A few dressed operators in place of all of T1 and T2: 8 electrons in 7 orbitals of the molecule N=NC1NO1 with its N1–N2 bond stretched to 2.25 Å

The molecule CH₃N₃O (SMILES N=NC1NO1, with its heavy atoms numbered from the left), with its N1–N2 bond stretched from 1.21 to 2.25 Å. Bond lengths in Å: C–N4 1.41. We keep 8 electrons in 7 atom-centred combinations of RHF/6-31G* orbitals, and freeze the other 30. They are 1 = sp(C→N4), 2 = sp(N4→C), 3 = p(N1→N2), 4 = p(N2→N1), 5 = sp(N1), 6 = p(N1), 7 = p(N2).

H = Σ h_pq E_pq + ½ Σ (pq|rs)(E_pq E_rs − δ_qr E_ps), where E_pq = a_p†a_q + b_p†b_q, and a and b annihilate up and down electrons. Our bounds are for this finite model, defined by these rounded integrals, with h_pq = h_qp, (pq|rs) = (qp|rs) = (rs|pq) and all others zero. Repulsion integrals under 2 were replaced by their mean field. All energies are in millihartree.
h11 = −2273, h22 = −2217, h33 = −3099, h44 = −2703, h55 = −3399, h66 = −2998, h77 = −2571, h12 = −460, h13 = −6, h14 = 46, h15 = −2, h16 = −15, h17 = 100, h23 = −21, h24 = 2, h25 = 1, h26 = −10, h27 = 1, h34 = −29, h35 = −162, h36 = 1, h37 = 8, h45 = −18, h46 = 6, h47 = 6, h56 = 15, h57 = 2, h67 = 30
(11|11) = 781, (11|22) = 501, (11|33) = 175, (11|44) = 320, (11|55) = 151, (11|66) = 161, (11|77) = 324, (22|22) = 900, (22|33) = 148, (22|44) = 228, (22|55) = 131, (22|66) = 141, (22|77) = 233, (33|33) = 687, (33|44) = 291, (33|55) = 633, (33|66) = 602, (33|77) = 255, (44|44) = 707, (44|55) = 252, (44|66) = 253, (44|77) = 620, (55|55) = 777, (55|66) = 634, (55|77) = 227, (66|66) = 659, (66|77) = 230, (77|77) = 681
(12|12) = 16, (14|14) = 2, (17|17) = 3, (34|34) = 7, (35|35) = 97, (36|36) = 36, (47|47) = 38, (56|56) = 104, (67|67) = 2
(11|12) = 28, (11|13) = 4, (11|14) = 5, (11|16) = 10, (11|17) = 18, (11|24) = −2, (11|26) = 3, (11|35) = 13, (11|36) = −2, (11|45) = −5, (11|56) = −2, (11|67) = −2, (22|12) = 15, (22|13) = 6, (22|14) = 3, (22|16) = 9, (22|17) = 10, (22|23) = 2, (22|24) = −5, (22|26) = −2, (22|27) = −4, (22|35) = 9, (22|45) = −3, (22|56) = −4, (33|16) = −2, (33|26) = −3, (33|34) = −15, (33|35) = 35, (33|45) = 2, (33|47) = −2, (33|67) = −12, (44|13) = −3, (44|14) = 3, (44|16) = −3, (44|17) = 5, (44|26) = 2, (44|27) = −7, (44|34) = −16, (44|35) = 39, (44|36) = −3, (44|45) = −9, (44|56) = −2, (44|67) = −13, (55|26) = −4, (55|34) = −20, (55|35) = −11, (55|45) = 2, (55|47) = −2, (55|67) = −15, (66|26) = −4, (66|34) = −16, (66|35) = 10, (66|47) = −2, (66|56) = −3, (66|67) = −14, (77|13) = −2, (77|14) = 2, (77|16) = −4, (77|17) = 5, (77|26) = 2, (77|27) = −8, (77|34) = −16, (77|35) = 30, (77|36) = −3, (77|45) = −8, (77|56) = −2, (77|67) = −16
(34|35) = 4, (34|67) = 3, (35|45) = −6, (36|47) = 4, (36|56) = 14, (37|56) = 2, (47|56) = 4, (56|57) = −4

Can we bound the energy E of the lowest singlet to within 0.7 with a few well-chosen sums of cubic operators? The variational 2-RDM (two-electron reduced density matrix) lower bound, or bootstrap, is a semidefinite program. Its unknowns are the one- and two-body moments (expectation values), and it minimizes ⟨H⟩ under conditions that the true state meets. The moments that it finds, the minimizer, need not be those of any state. They can be taken real, and averaged over spin rotations. We start with the sum rules ⟨N⟩ = 8, ⟨E_pq N⟩ = 8⟨E_pq⟩ and ⟨S²⟩ = 0, and with ⟨O†O⟩ ≥ 0 for every O that removes two electrons (the P condition), adds two (Q) or moves one (G). The three-index conditions T1 and T2 are large, so we impose them only on a few chosen operators, such as eigenvectors of their matrices at the current minimizer. Each can give a separate inequality, or a row of a small matrix, which covers their combinations too. At each step we try further conditions, shortlist them by their results, and from that list keep the cheapest that meets the target, or else the cheapest that gains at least nine tenths as much as the best.

For orbital 1, say, α1 = a1†a1, β1 = b1†b1, α1′ = 1 − α1, n1 = E11, q1 = n1 − 1, and S1 is its spin. A configuration lists the number of electrons in each orbital. The upper bound comes from a trial state, here the lowest singlet eigenvector, at −14459.06. Its main configurations, with their weights rounded down, are 1111211 44.6%, 0211211 20.8%, 2011211 10.9%, 1102211 4.4%, 1120211 3.2%, 0202211 2.2%. Numbers are computed in floating point unless they are called proved. Proved bounds are rounded outwards. Unproved energies and gains can be off by 1 in their last digit, as we round them so that they add up. Working uses the printed numbers, an expectation value given without working uses the unrounded moments, and a 0 may be a small number rounded.

Step 1. P, Q and G give −14468.17, which leaves a gap of 9.11. We show a few of the moments, rounded, in units of 10⁻⁴. We mostly pick ones that differ a lot from the trial state's, or that a test below depends on.
moment | meaning | trial state | minimizer
q3q4 | excess electrons in p(N1→N2) times excess electrons in p(N2→N1) | −1629 | −1967
S3·S6 | spin correlation of p(N1→N2) and p(N1) | 1638 | 1230
S3·S7 | spin correlation of p(N1→N2) and p(N2) | −2332 | −1459
S4·S6 | spin correlation of p(N2→N1) and p(N1) | −2395 | −1539
E43 | an electron from p(N1→N2) to p(N2→N1) | 6721 | 6981
E76 | an electron from p(N1) to p(N2) | 3895 | 4676
E64² | a pair from p(N2→N1) to p(N1) | −11 | 229
Against the trial state, the minimizer changes the terms of H that move no electrons by +9.3. Among the others, it saves most on moving an electron from p(N1→N2) to p(N2→N1) (−6.2), then an electron from p(N1) to p(N2) (−6.2), then an electron from sp(C→N4) to p(N2) (−3.6).

Erdahl's T1 condition is ⟨O†O + OO†⟩ ≥ 0 for any sum O of products of three annihilators. The three-body terms cancel. T2 is like T1, but for products of a creator followed by two annihilators.
We count one eigenvector for each spin multiplet, and mark the quartets with a star. T1's lowest eigenvalues are −231, −202, −186, −163, −119, −106, −91, −89, −69, −56, −51. T2's lowest eigenvalues are −373, −351, −341, −317, −301, −282, −274, −259, −224*, −216, −206*. The lowest eigenvector of T2 begins 0.35 a4†b6a6 + 0.28 a3†b6a6 − 0.27 a3†b7a7 + 0.26 a7†b6a3 + 0.24 b3†b7b6. These terms carry 40% of its weight, and on their own give ⟨O†O + OO†⟩ = 92, so the small terms are what makes it negative.

To find the numbered tests, we scan thousands of simple three-index inequalities at the minimizer, and pick a few that it breaks, favouring short ones with a large estimated gain.

(1) This tests the amplitude for moving a pair from p(N2→N1) to p(N1) with the T1 operators u = a3a4b4, v = a3a6b6 and w = a3a7b7, writing (u,v) for ⟨u†v + vu†⟩.
(u,u) = ⟨α3α4β4 + α3′α4′β4′⟩ = ⟨1 − α3 − α4 − β4 + α3α4 + α3β4 + α4β4⟩ = 10000 − 4820 − 5211 − 5211 + 147 + 3901 + 1232 = 38
(v,v) = ⟨α3α6β6 + α3′α6′β6′⟩ = ⟨1 − α3 − α6 − β6 + α3α6 + α3β6 + α6β6⟩ = 10000 − 4820 − 5019 − 5019 + 2674 + 1854 + 509 = 179
(w,w) = ⟨α3α7β7 + α3′α7′β7′⟩ = ⟨1 − α3 − α7 − β7 + α3α7 + α3β7 + α7β7⟩ = 10000 − 4820 − 4967 − 4967 + 2076 + 3049 + 562 = 933
(u,v) = ⟨a6†b6†b4a4⟩ = 115
(u,w) = ⟨a7†b7†b4a4⟩ = −200
(v,w) = ⟨a7†b7†b6a6⟩ = 178
For O = 3u − 2v + w, (O,O) = 9(38) + 4(179) + 933 − 12(115) + 6(−200) − 4(178) = −1301, which is impossible. The trial state gives 802. Mixing in 1301/2103 ≈ 62% of the trial state would repair it, so alone it can close at most that much of the gap.

T2′ extends T2 by letting each of its two squares add its own single annihilators, on any of the same orbitals, to O. Three sets in braces give the orbitals for each of O's three factors.
A condition's cost is its number of Lagrange multipliers: one for an equation or inequality, and r(r + 1)/2 for each spin block with r rows, which makes 3724 for P, Q and G. Its gain is the rise in the bound when we add it and solve again.
To search for good orbitals for a type of condition, we estimate the gains of many choices, solve with up to three of the most promising, and list the best. Other candidates may just take the orbitals of a numbered test. In all we solve with 13 conditions, and list 11.
condition | cost | gain
lowest T1 eigenvector | 1 | 0.55
lowest T2 eigenvector | 1 | 0.45
(1) alone | 1 | 0.27
9 lowest T1 eigenvectors as separate inequalities | 9 | 0.91
9 lowest T2 eigenvectors as separate inequalities | 9 | 0.82
18 lowest T2 eigenvectors as separate inequalities | 18 | 1.14
9 lowest T2 eigenvectors as one matrix | 37 | 1.25
9 lowest T1 eigenvectors as one matrix | 45 | 1.74
T1 on {3}{4,6,7}{3,4,6,7} | 84 | 0.37
18 lowest T1 eigenvectors as one matrix | 115 | 2.16
T2′ on the commutators [H, a_p] | 231 | 0.08
We keep the 18 lowest T1 eigenvectors as one matrix, and the gap falls to 6.95.

Step 2.
moment | meaning | trial state | minimizer
S1·S7 | spin correlation of sp(C→N4) and p(N2) | −246 | −350
S3·S7 | spin correlation of p(N1→N2) and p(N2) | −2332 | −2149
E71 | an electron from sp(C→N4) to p(N2) | −1822 | −1913
E76 | an electron from p(N1) to p(N2) | 3895 | 4258
E14E71 | electrons from p(N2→N1) to sp(C→N4) and from sp(C→N4) to p(N2) | 265 | 375

T1's lowest eigenvalues are −98, −90, −82, −59, −47, −41, −36, −32, −25*, −25, −24. T2's lowest eigenvalues are −155, −151, −133, −124, −117, −110, −102, −100*, −99, −91, −91*. The lowest eigenvector of T2 begins 0.34 a3†b7a7 − 0.30 a6†b7a4 − 0.29 b4†b7b6 + 0.21 a6†a7b4 + 0.20 a6†b6a3. These terms carry 37% of its weight, and on their own give ⟨O†O + OO†⟩ = 277.

(2) This tests the amplitude for moving an electron from p(N2→N1) to p(N2) with the T1 operators u = a1a2a7 and v = a1a2a4.
(u,u) = ⟨α1α2α7 + α1′α2′α7′⟩ = ⟨1 − α1 − α2 − α7 + α1α2 + α1α7 + α2α7⟩ = 10000 − 4393 − 5646 − 4980 + 137 + 2015 + 2881 = 14
(v,v) = ⟨α1α2α4 + α1′α2′α4′⟩ = ⟨1 − α1 − α2 − α4 + α1α2 + α1α4 + α2α4⟩ = 10000 − 4393 − 5646 − 5187 + 137 + 2231 + 2985 = 127
(u,v) = ⟨−a7†a4 + a7†a4α1 + a7†a4α2⟩ = −(−17) + (−86) + 4 = −65
For O = 2u + v, (O,O) = 4(14) + 127 + 4(−65) = −77, which is impossible. The trial state gives 3.

Eigenvectors halfway to the trial state are taken at the mean of its moments and the minimizer's.
condition | cost | gain
lowest T2 eigenvector | 1 | 0.27
(2) alone | 1 | 0.10
9 lowest T1 eigenvectors as separate inequalities | 9 | 0.37
9 lowest T2 eigenvectors as separate inequalities | 9 | 0.40
9 lowest T2 eigenvectors halfway to the trial state as one matrix | 31 | 0.43
9 lowest T1 eigenvectors as one matrix | 37 | 0.42
9 lowest T1 eigenvectors halfway to the trial state as one matrix | 37 | 0.48
9 lowest T2 eigenvectors as one matrix | 37 | 0.50
9 lowest T1 eigenvectors in one matrix with those kept | 268 | 0.77
We keep the 9 lowest T1 eigenvectors in one matrix with those kept, and the gap falls to 6.18.

Step 3.
moment | meaning | trial state | minimizer
q1q7 | excess electrons in sp(C→N4) times excess electrons in p(N2) | −185 | −229
S1·S7 | spin correlation of sp(C→N4) and p(N2) | −246 | −339
S3·S7 | spin correlation of p(N1→N2) and p(N2) | −2332 | −2070
S4·S6 | spin correlation of p(N2→N1) and p(N1) | −2395 | −2163
E76 | an electron from p(N1) to p(N2) | 3895 | 4224

T1's lowest eigenvalues are −51, −45, −38, −37, −34, −31, −29, −24, −22, −21, −21*. T2's lowest eigenvalues are −115, −98, −89, −81, −76, −69, −66*, −63, −61, −60, −57. The lowest eigenvector of T2 begins 0.64 a7†b6a6 + 0.26 b6†b7b6 − 0.21 a7†b7a7 + 0.19 a6†b7a6 + 0.17 b3†b6b4. These terms carry 59% of its weight, and on their own give ⟨O†O + OO†⟩ = 454.

(3) This tests the amplitude for moving an electron from sp(N4→C) to p(N2→N1) with the T1 operators u = a1a2a7, v = a1a2a4 and w = a1a4a7.
(u,u) = ⟨α1α2α7 + α1′α2′α7′⟩ = ⟨1 − α1 − α2 − α7 + α1α2 + α1α7 + α2α7⟩ = 14
(v,v) = ⟨α1α2α4 + α1′α2′α4′⟩ = ⟨1 − α1 − α2 − α4 + α1α2 + α1α4 + α2α4⟩ = 130
(w,w) = ⟨α1α4α7 + α1′α4′α7′⟩ = ⟨1 − α1 − α4 − α7 + α1α4 + α1α7 + α4α7⟩ = 2653
(u,v) = ⟨−a7†a4 + a7†a4α1 + a7†a4α2⟩ = −58
(u,w) = ⟨−a4†a2 + a4†a2α1 + a4†a2α7⟩ = 248
(v,w) = ⟨a7†a2 − a7†a2α1 − a7†a2α4⟩ = −520
For O = 18u + 4v − w, (O,O) = 324(14) + 16(130) + 2653 + 144(−58) − 36(248) − 8(−520) = −3851, which is impossible. The trial state gives 288.

condition | cost | gain
lowest T2 eigenvector | 1 | 0.21
(3) with any coefficients | 6 | 0.07
9 lowest T1 eigenvectors as separate inequalities | 9 | 0.20
9 lowest T2 eigenvectors as separate inequalities | 9 | 0.40
9 lowest T1 eigenvectors halfway to the trial state as one matrix | 31 | 0.38
9 lowest T2 eigenvectors as one matrix | 37 | 0.52
9 lowest T1 eigenvectors as one matrix | 45 | 0.32
T2 on {5}†{3,5}{2,6,7} | 99 | 0.00
18 lowest T2 eigenvectors as one matrix | 126 | 0.72
9 lowest T1 eigenvectors in one matrix with those kept | 511 | 0.64
We keep the 18 lowest T2 eigenvectors as one matrix, and the gap falls to 5.46.

Step 4.
moment | meaning | trial state | minimizer
S1·S7 | spin correlation of sp(C→N4) and p(N2) | −246 | −319
S2·S7 | spin correlation of sp(N4→C) and p(N2) | 208 | 264
E71 | an electron from sp(C→N4) to p(N2) | −1822 | −1895
E76 | an electron from p(N1) to p(N2) | 3895 | 4074
E14E71 | electrons from p(N2→N1) to sp(C→N4) and from sp(C→N4) to p(N2) | 265 | 342
Against the trial state, the minimizer changes the terms of H that move no electrons by −0.8. Among the others, it saves most on moving an electron from sp(C→N4) to p(N2) (−1.9), then an electron from p(N1) to p(N2) (−1.4), then a pair from sp(N1) to p(N1→N2) (−1.0).

T1's lowest eigenvalues are −39, −29, −27, −26, −24, −22, −19, −17, −16, −15*, −14. T2's lowest eigenvalues are −66, −63, −59, −57, −52, −50, −47, −47, −44, −42, −41*. The lowest eigenvector of T2 begins 0.31 a6†b7a4 − 0.23 a6†a7b4 + 0.23 a3†b7a7 − 0.19 b4†b7b6 + 0.19 a7†b6a3. These terms carry 27% of its weight, and on their own give ⟨O†O + OO†⟩ = 139.

(4) This tests the amplitude for moving an electron from p(N2→N1) to p(N2) with the T1 operators u = a1a2a7, v = a1a2a4 and w = a1a3a4.
(u,u) = ⟨α1α2α7 + α1′α2′α7′⟩ = ⟨1 − α1 − α2 − α7 + α1α2 + α1α7 + α2α7⟩ = 20
(v,v) = ⟨α1α2α4 + α1′α2′α4′⟩ = ⟨1 − α1 − α2 − α4 + α1α2 + α1α4 + α2α4⟩ = 114
(w,w) = ⟨α1α3α4 + α1′α3′α4′⟩ = ⟨1 − α1 − α3 − α4 + α1α3 + α1α4 + α3α4⟩ = 270
(u,v) = ⟨−a7†a4 + a7†a4α1 + a7†a4α2⟩ = −56
(u,w) = ⟨a2†a7†a4a3⟩ = −20
(v,w) = ⟨−a3†a2 + a3†a2α1 + a3†a2α4⟩ = 4
For O = 18u + 8v + w, (O,O) = 324(20) + 64(114) + 270 + 288(−56) + 36(−20) + 16(4) = −2738, which is impossible. The trial state gives 565. So alone it can close at most 2738/3303 ≈ 83% of the gap.

condition | cost | gain
(4) alone | 1 | 0.02
9 lowest T1 eigenvectors as separate inequalities | 9 | 0.20
9 lowest T2 eigenvectors as separate inequalities | 9 | 0.29
18 lowest T1 eigenvectors as separate inequalities | 18 | 0.22
9 lowest T1 eigenvectors as one matrix | 45 | 0.31
9 lowest T2 eigenvectors as one matrix | 45 | 0.37
18 lowest T2 eigenvectors as one matrix | 126 | 0.51
9 lowest T2 eigenvectors in one matrix with those kept | 306 | 0.63
9 lowest T1 eigenvectors in one matrix with those kept | 511 | 0.50
We keep the 9 lowest T2 eigenvectors in one matrix with those kept, and the gap falls to 4.83.

Step 5.
moment | meaning | trial state | minimizer
S1·S7 | spin correlation of sp(C→N4) and p(N2) | −246 | −317
S2·S6 | spin correlation of sp(N4→C) and p(N1) | −338 | −396
E71 | an electron from sp(C→N4) to p(N2) | −1822 | −1895
E76 | an electron from p(N1) to p(N2) | 3895 | 4124
E14E71 | electrons from p(N2→N1) to sp(C→N4) and from sp(C→N4) to p(N2) | 265 | 344

T1's lowest eigenvalues are −31, −27, −25, −20, −19, −18, −18*, −16, −14, −14*, −13. T2's lowest eigenvalues are −53, −50, −45, −41, −38, −38*, −38, −37, −35, −34, −32. The lowest eigenvector of T2 begins 0.34 a6†b3a3 − 0.33 a6†b4a4 − 0.25 a7†b3a3 + 0.23 a7†b4a4 − 0.17 b4†b4b1. These terms carry 37% of its weight, and on their own give ⟨O†O + OO†⟩ = 225.

(5) This tests the amplitude for moving an electron from p(N2→N1) to p(N2) with the T1 operators u = a1a2a7, v = a1a2a4 and w = a1a3a4.
(u,u) = ⟨α1α2α7 + α1′α2′α7′⟩ = ⟨1 − α1 − α2 − α7 + α1α2 + α1α7 + α2α7⟩ = 18
(v,v) = ⟨α1α2α4 + α1′α2′α4′⟩ = ⟨1 − α1 − α2 − α4 + α1α2 + α1α4 + α2α4⟩ = 113
(w,w) = ⟨α1α3α4 + α1′α3′α4′⟩ = ⟨1 − α1 − α3 − α4 + α1α3 + α1α4 + α3α4⟩ = 282
(u,v) = ⟨−a7†a4 + a7†a4α1 + a7†a4α2⟩ = −57
(u,w) = ⟨a2†a7†a4a3⟩ = 11
(v,w) = ⟨−a3†a2 + a3†a2α1 + a3†a2α4⟩ = 3
For O = 20u + 9v − w, (O,O) = 400(18) + 81(113) + 282 + 360(−57) − 40(11) − 18(3) = −4379, which is impossible. The trial state gives 650.

We solve with 12 conditions, and list 10.
condition | cost | gain
lowest T2 eigenvector | 1 | 0.06
(5) alone | 1 | 0.04
9 lowest T1 eigenvectors as separate inequalities | 9 | 0.22
9 lowest T2 eigenvectors as separate inequalities | 9 | 0.24
9 lowest T1 eigenvectors as one matrix | 37 | 0.26
9 lowest T2 eigenvectors as one matrix | 37 | 0.30
18 lowest T1 eigenvectors as one matrix | 126 | 0.40
T1 on {2,7}{1,2,4}{1,2,7} | 146 | 0.14
9 lowest T1 eigenvectors in one matrix with those kept | 486 | 0.41
9 lowest T2 eigenvectors in one matrix with those kept | 538 | 0.48
We keep the 9 lowest T2 eigenvectors in one matrix with those kept, and the gap falls to 4.35.

Step 6.
moment | meaning | trial state | minimizer
S1·S7 | spin correlation of sp(C→N4) and p(N2) | −246 | −310
S2·S6 | spin correlation of sp(N4→C) and p(N1) | −338 | −400
S6·S7 | spin correlation of p(N1) and p(N2) | −6065 | −5917
E71 | an electron from sp(C→N4) to p(N2) | −1822 | −1885
E76 | an electron from p(N1) to p(N2) | 3895 | 4057

T1's lowest eigenvalues are −24, −22, −19, −18, −16, −15, −12, −11, −9.5, −8.7*, −8.3. T2's lowest eigenvalues are −34, −32, −31, −28, −27*, −27, −27, −26, −25, −25, −24*. The lowest eigenvector of T2 begins 0.22 b7†b7b6 − 0.19 b7†b2b1 + 0.17 a1†a7b1 + 0.17 a7†b2a2 − 0.17 a6†b1a1. These terms carry 17% of its weight, and on their own give ⟨O†O + OO†⟩ = 451.

condition | cost | gain
lowest T1 eigenvector | 1 | 0.07
9 lowest T1 eigenvectors as separate inequalities | 9 | 0.17
9 lowest T2 eigenvectors as separate inequalities | 9 | 0.17
9 lowest T2 eigenvectors halfway to the trial state as one matrix | 31 | 0.23
9 lowest T2 eigenvectors as one matrix | 37 | 0.21
9 lowest T1 eigenvectors as one matrix | 45 | 0.22
9 lowest T1 eigenvectors in one matrix with those kept | 511 | 0.31
9 lowest T2 eigenvectors in one matrix with those kept | 835 | 0.38
We keep the 9 lowest T2 eigenvectors in one matrix with those kept, and the gap falls to 3.97.

We stop here, at our limit of six steps.

These six additions cost 2188, and fall short of the target. Leaving out each addition in turn would lose 0.00, 0.25, 0.00, 0.00, 0.00 and 0.38. For comparison, P, Q and G would leave 4.33 with all of T1 at a cost of 6958, or 1.71 with all of T2′ at a cost of 74781.

For the conditions that we kept, the Lagrange multipliers write H as a constant plus terms with nonnegative expectation values (a sum-of-squares certificate, too long to print). Rounding them and the trial state, checking in exact arithmetic and rounding the result outwards proves −14463.03 ≤ E ≤ −14459.05.
Evaluating the certificate in the trial state shows where the remaining gap is, rounded so as to add up: 0.10 in P, 0.57 in Q, 1.21 in G, 0.27 in step 2's addition and 1.82 in step 6's addition. The other conditions have under 0.01 each.